The one-dimensional soft-Coulomb model of H₅⁺

Four electrons on a continuous line repel by w(r) = 1/√(r² + 0.5625), in atomic units. Fixed nuclei of charges 1, 1, 1, 1 and 1 at x = −5.75, −4.25, −1.25, 2.75 and 5.75 attract each with v(x) = −1/√((x + 5.75)² + 0.5625) − 1/√((x + 4.25)² + 0.5625) − 1/√((x + 1.25)² + 0.5625) − 1/√((x − 2.75)² + 0.5625) − 1/√((x − 5.75)² + 0.5625). E is the lowest singlet, and E′ the lowest triplet. Nuclear repulsion is not included.

Bounds, including those on v, orbital energies and Onsager's cost, are rounded outwards (lower ones down, upper ones up). Gaps and the percentage recovered come from the printed numbers.

Cutting the line at ±13 with Neumann conditions can only lower E, and v ≥ −0.453 outside. With one, two, three or four electrons out there, their repulsion dropped and the rest bounded as below, the energy is at least −5.131 − 0.453 = −5.584, −3.785 − 2 × 0.453 = −4.691, −2.157 − 3 × 0.453 = −3.516 or −4 × 0.453 = −1.812. So a lower bound for |x| < 13 holds on the whole line, up to −5.584.

At the nuclei, v(−5.75) = −4/3 − 1/√2.8125 − 1/√20.8125 − 1/√72.8125 − 1/√132.8125 = −2.353, v(−4.25) = −1/√2.8125 − 4/3 − 1/√9.5625 − 1/√49.5625 − 1/√100.5625 = −2.495, v(−1.25) = −1/√20.8125 − 1/√9.5625 − 4/3 − 1/√16.5625 − 1/√49.5625 = −2.264, v(2.75) = −1/√72.8125 − 1/√49.5625 − 1/√16.5625 − 4/3 − 1/√9.5625 = −2.162 and v(5.75) = −1/√132.8125 − 1/√100.5625 − 1/√49.5625 − 1/√9.5625 − 4/3 = −1.985. Inside the cuts, orbitals 1 to 5 have energies of at least −2.157, −1.835, −1.742, −1.507, −1.444. Dropping w gives E ≥ −2 × 2.157 − 2 × 1.835 = −7.984.

Onsager: w is positive definite, so the four electrons with countercharges 0.6, 0.8, 0.7, 0.7 and 0.6 at −5.75, −4.25, −1.25, 2.75 and 5.75 have energy ≥ 0, self-terms included. In place of their repulsion, v becomes −0.4/√((x + 5.75)² + 0.5625) − 0.2/√((x + 4.25)² + 0.5625) − 0.3/√((x + 1.25)² + 0.5625) − 0.3/√((x − 2.75)² + 0.5625) − 0.4/√((x − 5.75)² + 0.5625), at a cost of ½(4 + 0.6² + 0.8² + 0.7² + 0.7² + 0.6²)w(0) + 0.48w(1.5) + 0.98w(3) + 0.49w(4) + 0.42w(4.5) + 0.98w(7) + 0.42w(8.5) + 0.48w(10) + 0.36w(11.5) ≤ 5.310. The new levels inside the cuts give E ≥ −2 × 0.598 − 2 × 0.546 − 5.310 = −7.598, recovering 20% of w's effect (about 1.93).

A preliminary trial state gives E ≤ −6.02. Bazley's inequality w ≥ P[P(w + c)⁻¹P]⁻¹P − c holds for any projection P and shift c > 0. If P keeps the orbital products with energy under the cutoff −6.02 + 6c, all others stay at or above −6.02, and a finite matrix gives the bound. Projected singly, the pairs in the orbitals (1,1,2,2), even or odd under exchange, would trade means for harmonic means:
pair | number | ⟨w⟩ | 1/⟨1/(w + 0.02)⟩ − 0.02
(1,1) even | 1 | 0.836 | 0.682
(1,2) odd | 3 | 0.392 − 0.073 ≈ 0.319 | 0.266
(1,2) even | 1 | 0.392 + 0.073 ≈ 0.465 | 0.313
(2,2) even | 1 | 0.653 | 0.416
First order is about −7.984 + 0.836 + 3 × 0.319 + 0.465 + 0.653 ≈ −5.073. The cutoff −5.9 keeps 206 singlets and gives −6.067. The best trial state's main configurations in the first eight orbitals have these uncertified weights.
orbitals | energy | in that matrix's lowest state | in the best trial state
(1,1,2,3) | −2 × 2.157 − 1.835 − 1.742 = −7.891 | 0.3782 | 0.3313
(1,1,3,3) | −2 × 2.157 − 2 × 1.742 = −7.798 | 0.1374 | 0.1499
(1,1,2,4) | −2 × 2.157 − 1.835 − 1.507 = −7.656 | 0.0789 | 0.0715
(1,1,3,5) | −2 × 2.157 − 1.742 − 1.444 = −7.500 | 0.0561 | 0.0569
(1,1,2,5) | −2 × 2.157 − 1.835 − 1.444 = −7.593 | 0.0549 | 0.0501
(1,2,3,3) | −2.157 − 1.835 − 2 × 1.742 = −7.476 | 0.0314 | 0.0429
(1,1,2,2) | −2 × 2.157 − 2 × 1.835 = −7.984 | 0.0485 | 0.0407
all others | – | 0.2146 | 0.2567

Rayleigh–Ritz with walls at ±13 gives upper bounds, and gaps are relative to w's effect, 1.93.
c | cutoff | Neumann states | lower | upper | gap | time
0.02 | −5.9 | 206 | −6.067 | −6.045 | 1.1% | 0.10 s
0.15 | −5.12 | 579 | −6.0584 | −6.0500 | 0.44% | 0.32 s
0.3 | −4.22 | 1478 | −6.0550 | −6.0510 | 0.21% | 1.3 s
With fewer states, Neumann cuts at ±7 give −6.214 inside but only −6.606 outside, and walls there give −5.887. Neumann cuts at ±9 give −6.064 inside and −5.921 outside, and walls there give −6.046. Altogether −6.0550 ≤ E ≤ −6.0510.

The same method encloses the other state.
state | bound without w (inside the cuts) | main orbitals and weight | lower | upper | minus E
lowest triplet | −7.891 | (1,1,2,3), 38% | −6.0294 | −6.0215 | [0.0216, 0.0335]

Moving the five nuclei gives:
spacings | nuclear repulsion | that plus E | E′ − E
0.5, 2, 3, 2 | 3.6027 | [−3.784, −3.770] | [0.100, 0.130]
1, 2.5, 3.5, 2.5 | 2.8199 | [−3.826, −3.815] | [0.040, 0.067]
1.5, 3, 4, 3 | 2.29574 | [−3.7593, −3.7552] | [0.0216, 0.0335]
2, 3.5, 4.5, 3.5 | 1.9356 | [−3.6718, −3.6666] | [0.0114, 0.0236]
3, 4.5, 5.5, 4.5 | 1.4768 | [−3.5441, −3.5425] | [0.0015, 0.0056]
So along this path the total has a local minimum between (0.5, 2, 3, 2) and (1.5, 3, 4, 3).